A Bose mixture of 6 + 8 particles with masses 1 and 1

In the 3D continuum (ħ = 1), 6 bosons A of mass 1 and 8 bosons B of mass 1 attract through −g/r, with g = 1 for AA, 1 for BB and 2 for AB. Bound the lowest energy E at zero total momentum.

Final and intermediate bounds are rounded outwards (lower ones down, upper ones up). Gaps come from the printed bounds.

1. Sharing the kinetic energy. Give like pairs k = (pᵢ − pⱼ)/2, and unlike ones, with i in A, k = xpᵢ − ypⱼ, where x + y = 1. Each k is conjugate to its pair's separation, so if the kinetic energy is Σ ak², H is a sum of hydrogen atoms, each at least −g²/(4a). Let S and S′ be each species' sum of p², and ±Q its total momentum. Then Σ k² is (6S − Q²)/4 over AA, (8S′ − Q²)/4 over BB, and 8x²S + 6y²S′ + 2xyQ² over AB. Matching the kinetic energy fixes the three a. The best x below comes from a scan.
x = 1/2: (1/7)(6S − Q²)/4 + (1/7)(8S′ − Q²)/4 + (1/7)(2S + 3S′/2 + Q²/2) = S/2 + S′/2,
so E ≥ −(15·1²/(1/7) + 28·1²/(1/7) + 48·2²/(1/7))/4 = −1645/4 ≥ −411.3.
x = 0.46: (5039/29929)(6S − Q²)/4 + (3655/29929)(8S′ − Q²)/4 + (4375/29929)(1.6928S + 1.7496S′ + 0.4968Q²) = S/2 + S′/2,
so E ≥ −(15·1²/(5039/29929) + 28·1²/(3655/29929) + 48·2²/(4375/29929))/4 ≥ −408.0.

2. Local energy. For ψ > 0, E is at least the least Hψ/ψ (Barta). Take a product of e^(−cr) over pairs, with c = μg and μ the reduced mass. Every 1/r cancels, each pair leaves −c²/(2μ), and each angle leaves −w cos θ, with w the product of the corner's two c over its mass. Maximize each triangle's three angles together. With unit vectors eᵢ along the opposite sides, taken round the triangle, Σ wᵢ cos θᵢ = w₁w₂w₃(Σ 1/wᵢ² − |Σ eᵢ/wᵢ|²)/2. Drop the square, unless one 1/w outweighs the other two: then the maximum is on a line, the two larger w less the smallest. Here c = 1/2 for AA, 1/2 for BB and 1 for AB, and the pairs leave −15·(1/4) − 28·(1/4) − 48 = −235/4.
20 triangles AAA: w = 1/4, 1/4, 1/4 give at most 3·(1/4)/2 = 0.375
120 triangles AAB: w = 1/2, 1/2, 1 give at most ((1/2)/(1/2) + (1/2)/(1/2) + (1/2)·(1/2))/2 = 1.125
168 triangles ABB: w = 1, 1/2, 1/2 give at most ((1/2)/(1/2) + (1/2)/(1/2) + (1/2)·(1/2))/2 = 1.125
56 triangles BBB: w = 1/4, 1/4, 1/4 give at most 3·(1/4)/2 = 0.375
So E ≥ −235/4 − 20·0.375 − 120·1.125 − 168·1.125 − 56·0.375 = −1645/4 ≥ −411.3.

3. Product states. Any state bounds E from above, by −V²/(4T) after the best dilation, where V is its attraction and T its kinetic energy less the centre of mass's. N particles of mass m add N(1/m − 1/14)⟨p²⟩/2 to T. Clouds from e^(−ar) and e^(−br) have ⟨1/r₁₂⟩ = ab(a² + 3ab + b²)/(a + b)³, which is 5a/8 at a = b. For e^(−ar²/2) and e^(−br²/2) it's 2√(ab/(π(a + b))). T is 39/14 of an A's ⟨p²⟩ plus 26/7 of a B's.
With A in e^(−r) and B in e^(−r), T = 39/14 + 26/7 = 13/2 and V = 15·5·1/8 + 28·5·1/8 + 96·5·1/8 = 86.875. So E ≤ −86.875²/(4·(13/2)) ≤ −290.2.
With A in e^(−r²/2) and B in e^(−r²/2), T = 1.5·(39/14 + 26/7) = 39/4 and V = (2/√π)(15·√(1/2) + 28·√(1/2) + 96·√(1/2)) ≥ 110.90. So E ≤ −110.90²/(4·(39/4)) ≤ −315.3.

Result: −408.0 ≤ E ≤ −315.3. Relative to the trial state's total binding, 315.3, the gaps are 30.4% (shared kinetic energy at x = 1/2), 29.4% (shared kinetic energy at x = 0.46) and 30.4% (local energy). Alone, each species' energy is at least −N²(N − 1)mg²/16 (Hall–Post), or −45/4 − 28 in all, so mixing gains at least 276.0.

Second case. 6 bosons A of mass 1 and 8 bosons B of mass 1 attract through −g/r, with g = 3 for AA, 2 for BB and 1 for AB.

1. Sharing the kinetic energy.
x = 1/2: (1/7)(6S − Q²)/4 + (1/7)(8S′ − Q²)/4 + (1/7)(2S + 3S′/2 + Q²/2) = S/2 + S′/2,
so E ≥ −(15·3²/(1/7) + 28·2²/(1/7) + 48·1²/(1/7))/4 = −2065/4 ≥ −516.3.
x = 0.47: (19519/120409)(6S − Q²)/4 + (15355/120409)(8S′ − Q²)/4 + (17500/120409)(1.7672S + 1.6854S′ + 0.4982Q²) = S/2 + S′/2,
so E ≥ −(15·3²/(19519/120409) + 28·2²/(15355/120409) + 48·1²/(17500/120409))/4 ≥ −510.4.

2. Local energy. Here c = 3/2 for AA, 1 for BB and 1/2 for AB, and the pairs leave −15·(9/4) − 28 − 48·(1/4) = −295/4.
20 triangles AAA: w = 9/4, 9/4, 9/4 give at most 3·(9/4)/2 = 3.375
120 triangles AAB: w = 3/4, 3/4, 1/4 give at most 3/4 + 3/4 − 1/4 = 1.25
168 triangles ABB: w = 1/4, 1/2, 1/2 give at most 1/2 + 1/2 − 1/4 = 0.75
56 triangles BBB: w = 1, 1, 1 give at most 3·1/2 = 1.5
So E ≥ −295/4 − 20·3.375 − 120·1.25 − 168·0.75 − 56·1.5 = −2005/4 ≥ −501.3.

3. Product states. T is 39/14 of an A's ⟨p²⟩ plus 26/7 of a B's.
With A in e^(−r) and B in e^(−r), T = 39/14 + 26/7 = 13/2 and V = 45·5·1/8 + 56·5·1/8 + 48·5·1/8 = 93.125. So E ≤ −93.125²/(4·(13/2)) ≤ −333.5.
With A in e^(−7r²/2) and B in e^(−3r²), T = 1.5·((39/14)·7 + (26/7)·6) = 1755/28 and V = (2/√π)(45·√(7/2) + 56·√3 + 48·√(42/13)) ≥ 301.79. So E ≤ −301.79²/(4·(1755/28)) ≤ −363.2.

Result: −501.3 ≤ E ≤ −363.2. Relative to the trial state's total binding, 363.2, the gaps are 42.2% (shared kinetic energy at x = 1/2), 40.5% (shared kinetic energy at x = 0.47) and 38.0% (local energy). Alone, each species' energy is at least −N²(N − 1)mg²/16 (Hall–Post), or −405/4 − 112 in all, so mixing gains at least 149.9.

Third case. 6 bosons A of mass 1 and 8 bosons B of mass 1 attract through −g/r, with g = 1 for AA, 1 for BB and 4 for AB.

1. Sharing the kinetic energy.
x = 1/2: (1/7)(6S − Q²)/4 + (1/7)(8S′ − Q²)/4 + (1/7)(2S + 3S′/2 + Q²/2) = S/2 + S′/2,
so E ≥ −(15·1²/(1/7) + 28·1²/(1/7) + 48·4²/(1/7))/4 = −5677/4 ≥ −1420.
x = 0.4: (59/289)(6S − Q²)/4 + (25/289)(8S′ − Q²)/4 + (175/1156)(1.28S + 2.16S′ + 0.48Q²) = S/2 + S′/2,
so E ≥ −(15·1²/(59/289) + 28·1²/(25/289) + 48·4²/(175/1156))/4 ≥ −1368.

2. Local energy. Here c = 1/2 for AA, 1/2 for BB and 2 for AB, and the pairs leave −15·(1/4) − 28·(1/4) − 48·4 = −811/4.
20 triangles AAA: w = 1/4, 1/4, 1/4 give at most 3·(1/4)/2 = 0.375
120 triangles AAB: w = 1, 1, 4 give at most (4·1 + 4·1 + 1/4)/2 = 4.125
168 triangles ABB: w = 4, 1, 1 give at most (4·1 + 4·1 + 1/4)/2 = 4.125
56 triangles BBB: w = 1/4, 1/4, 1/4 give at most 3·(1/4)/2 = 0.375
So E ≥ −811/4 − 20·0.375 − 120·4.125 − 168·4.125 − 56·0.375 = −5677/4 ≥ −1420.

3. Product states. T is 39/14 of an A's ⟨p²⟩ plus 26/7 of a B's.
With A in e^(−r) and B in e^(−r), T = 39/14 + 26/7 = 13/2 and V = 15·5·1/8 + 28·5·1/8 + 192·5·1/8 ≥ 146.87. So E ≤ −146.87²/(4·(13/2)) ≤ −829.
With A in e^(−7r²/2) and B in e^(−3r²), T = 1.5·((39/14)·7 + (26/7)·6) = 1755/28 and V = (2/√π)(15·√(7/2) + 28·√3 + 192·√(42/13)) ≥ 475.80. So E ≤ −475.80²/(4·(1755/28)) ≤ −902.

Result: −1368 ≤ E ≤ −902. Relative to the trial state's total binding, 902, the gaps are 57.4% (shared kinetic energy at x = 1/2), 51.7% (shared kinetic energy at x = 0.4) and 57.4% (local energy). Alone, each species' energy is at least −N²(N − 1)mg²/16 (Hall–Post), or −45/4 − 28 in all, so mixing gains at least 862.